A correlation in the Ising ferromagnet on a two-dimensional net with coordination 3 and 4

The infinite net has sites A, B, C and D in each cell (x,y). The bonds are A–B, A–D, A–D(1,0), A–D(0,−1), B–C, B–C(1,0), C–D and their translates, where a bare letter means cell 0. Each site has a spin + or −, and δᵢⱼ is 1 for equal spins and 0 otherwise. The Boltzmann weight has a factor (4/3)^δᵢⱼ for each bond. Up to a shift of the energy's zero, that is H = −ΣJσᵢσⱼ with βJ = 0.144. Bound ⟨δᵢⱼ⟩ on sites B and C, averaged over the lattice's symmetries, in any periodic Gibbs state.

Bounds are rounded outwards (lower ones down, upper ones up), and the gaps between them come from the printed numbers.

Averaging over lattice symmetries and reversing all spins keeps a state Gibbs. In a Gibbs state any finite set of free sites has Boltzmann probabilities given its boundary (the Dobrushin–Lanford–Ruelle equations), but the boundary's distribution is unknown. So any quantity's average lies between its least and greatest conditional mean, and terms that average to zero by symmetry may be added to it first. The tables give these conditional means, with one boundary state for each distinct row of means, and in each ⟨X⟩ is the wanted average.

Let site 0 = B be free, with the boundary 1 = A, 2 = C, 3 = C(1,0). Take X = (δ₀₂ + δ₀₃)/2.
boundary | odds +:− | X
+++ | 64:27 | 64/91
++− | 4:3 | 1/2
+−− | 3:4 | 4/7
X is least at ++−, so ⟨X⟩ ≥ 1/2. X is greatest at +++, so ⟨X⟩ ≤ 64/91.

Let sites 0 = B and 1 = C be free, with the boundary 2 = A, 3 = C(1,0), 4 = B(−1,0), 5 = D. Take X = δ₀₁ and Y = (δ₀₃ + δ₁₄)/2. By symmetry ⟨X⟩ = ⟨Y⟩.
boundary | odds ++:+−:−+:−− | X | Y | X − (5/21)(X − Y) | X + (5/16)(X − Y)
++++ | 256:108:108:81 | 337/553 | 52/79 | 0.621 | 751/1264
+++− | 64:48:27:36 | 4/7 | 29/50 | 0.573 | 0.569
++−+ | 64:48:27:36 | 4/7 | 14/25 | 0.569 | 0.575
++−− | 192:256:81:192 | 384/721 | 64/103 | 0.5537 | 0.505
+−+− | 4:3:3:4 | 4/7 | 1/2 | 0.554 | 0.594
X − (5/21)(X − Y) is least at ++−−, so ⟨X⟩ ≥ 0.5537. X + (5/16)(X − Y) is greatest at ++++, so ⟨X⟩ ≤ 751/1264.

Let sites 0 = B, 1 = B(1,0) and 2 = C(1,0) be free, with the boundary 3 = A, 4 = C, 5 = A(1,0), 6 = C(2,0), 7 = D(1,0). Take X = (δ₀₂ + δ₁₂)/2, Y = (δ₀₅ + δ₁₃)/2 and V = (δ₄₇ + δ₆₇)/2. By symmetry ⟨Y⟩ = ⟨V⟩.
boundary | X | Y | V | X + (1/57)(Y − V) | X + (2/69)(Y − V)
+++++ | 0.596 | 0.652 | 1 | 0.590 | 0.586
++++− | 0.5572 | 0.6332 | 0 | 0.568 | 0.576
+++−+ | 179/308 | 179/308 | 1/2 | 0.583 | 0.584
+++−− | 114/203 | 114/203 | 1/2 | 0.563 | 0.563
++−++ | 179/308 | 19/44 | 1 | 0.571 | 0.565
++−+− | 114/203 | 25/58 | 0 | 0.569 | 0.574
++−−+ | 103/182 | 33/91 | 1/2 | 0.564 | 0.562
+−+−+ | 4/7 | 25/49 | 0 | 0.580 | 1982/3381
+−+−− | 4/7 | 24/49 | 1 | 1571/2793 | 0.557
+−−++ | 4/7 | 1/2 | 1/2 | 0.571 | 0.571
X + (1/57)(Y − V) is least at +−+−−, so ⟨X⟩ ≥ 1571/2793. X + (2/69)(Y − V) is greatest at +−+−+, so ⟨X⟩ ≤ 1982/3381.

Using every such identity gives a linear program for the boundary states' probabilities. Each row below adds one set of free sites, which replaces any that it contains. Gaps are relative to |⟨δᵢⱼ⟩ − 1/2|, the distance from random states, which is 0.0730 at the last row's midpoint.
region added | unknowns | ⟨δᵢⱼ⟩ ≥ | ⟨δᵢⱼ⟩ ≤ | gap | time
each single site | 9 | 0.500 | 0.704 | 279% | 0.01 s
B, C | 12 | 0.554 | 0.594 | 55% | 0.01 s
A, B | 16 | 0.554 | 0.594 | 55% | 0.01 s
D(0,−1), A | 30 | 0.554 | 0.594 | 55% | 0.01 s
B, B(1,0), C(1,0) | 34 | 0.567 | 0.580 | 18% | 0.02 s
A, B, C | 40 | 0.568 | 0.579 | 15% | 0.02 s
A, B, C, C(1,0) | 24 | 0.568 | 0.579 | 15% | 0.01 s
B(−1,0), A, B, C, C(1,0) | 46 | 0.5717 | 0.5744 | 3.7% | 0.02 s
B(−1,0), A, B, C, D, C(1,0) | 34 | 0.5717 | 0.5743 | 3.6% | 0.01 s
A, B, C, A(1,0), B(1,0), C(1,0), C(2,0) | 70 | 0.57252 | 0.57343 | 1.2% | 0.06 s

In row 10, the range is [0.5699, 0.5762] from one region and its own symmetries alone, the same with identities between single sites and [0.5725, 0.5735] with those between pairs. With the weight (4/3)^(δᵢⱼ) changed to w^(δᵢⱼ), row 10 gives [0.5238, 0.5239] at w = 11/10, [0.5457, 0.5459] at w = 6/5, [0.6286, 0.6402] at w = 5/3 and [0.7098, 0.8176] at w = 5/2.